Two equal rooms joined by one door

The hard box 0 < x < 4, 0 < y < 3 has a thin hard wall at x = 2, open for 1 < y < 2. Bound the lowest levels of the continuum −∇².

Bounds, including those on the lowest level's shift, are rounded outwards (lower ones down, upper ones up). Gaps and the shift come from the printed numbers.

Without the wall, the first levels are 25π²/144 = 1.713 and 13π²/36 = 3.56402. With the door shut, the first is 13π²/36 = 3.56402. At energy E, the mode sin qy with q = mπ/3 has κ = √(q² − E), and with unit value at the wall and zero at both ends, its slope drops there by D = 2κ coth 2κ.

Weinstein's method lowers the levels by relaxing ψ = 0 on the wall to the single condition ∫gψ dy = 0. Take g = 1 on (0, 0.75), 6 on (0.75, 1), 6 on (2, 2.25) and 1 on (2.25, 3), so that G = ∫g sin qy dy = [1 + 5 cos(3q/4) − 6 cos(q) + 6 cos(2q) − 5 cos(9q/4) − cos(3q)]/q. At E = 2.83:

m | κ | D | G | G²/D ≤
1 | 1.3166i | −4.725 | 2.933 | −1.820
3 | 2.6532 | 5.307 | 2.206 | 0.917
5 | 4.9584 | 9.917 | −2.114 | 0.451
7 | 7.135 | 14.27 | 0.419 | 0.013
9 | 9.273 | 18.55 | 2.236 | 0.270
11 | 11.396 | 22.79 | −0.961 | 0.041
13 | 13.51 | 27.02 | −0.813 | 0.025
15 | 15.62 | 31.24 | 1.341 | 0.058
17 | 17.723 | 35.45 | 0.173 | 0.001
19 | 19.826 | 39.65 | −0.556 | 0.008

The modes that the table skips have G = 0. The later terms add at most 0.024, for a total of at most −0.012. A negative total means that the constraint removes the one level below E, so λ₁ ≥ 2.83. From above, let ψ solve −∇²ψ = Eψ in each room. Across the door it is piecewise linear, with 0 at the ends and 1 at 1.5. Its transform is F = [−2 sin(q) + 4 sin(3q/2) − 2 sin(2q)]/q². At E = 3.08:

m | κ | D | F | F²D ≤
1 | 1.40832i | −8.361 | 0.4887 | −1.996
3 | 2.606 | 5.212 | −0.4053 | 0.857
5 | 4.933 | 9.866 | 0.2723 | 0.732
7 | 7.117 | 14.23 | −0.139 | 0.275
9 | 9.260 | 18.52 | 0.045 | 0.038
11 | 11.385 | 22.77 | −0.004 | 0.001
13 | 13.50 | 27.00 | 0.003 | 0.001
15 | 15.61 | 31.22 | −0.0162 | 0.009
17 | 17.716 | 35.43 | 0.0236 | 0.020
19 | 19.82 | 39.64 | −0.019 | 0.015

The modes that the table skips have F = 0. The later terms add at most 0.021, for a total of at most −0.027. This has the sign of ∫|∇ψ|² − Eψ², so λ₁ ≤ 3.08. With several functions of each kind the sums become matrices, whose negative eigenvalues count the levels. The first row below starts afresh, with a constant g on each piece of wall and a single hat function in each door, and later rows subdivide these, most finely near the wall's tips. Levels that the first row already fixes to within 0.05% are left out.

functions g, ψ | λ₁ | λ₃ | λ₅ | λ₁'s gap/shift | time
2, 1 | 2.57 to 3.08 | 6.64 to 6.86 | 7.43 to 8.71 | 78% | 80 ms
6, 3 | 2.84 to 2.99 | 6.747 to 6.799 | 8.04 to 8.42 | 23% | 0.1 s
12, 7 | 2.895 to 2.930 | 6.763 to 6.775 | 8.185 to 8.280 | 5.4% | 0.2 s
26, 17 | 2.9106 to 2.9134 | 6.768 to 6.770 | 8.228 to 8.236 | 0.43% | 0.3 s

The shift of λ₁ from the shut room is 0.6506 to 0.6535, and the table divides by the first. This shift is also the splitting from the lowest odd state, since that ignores the door.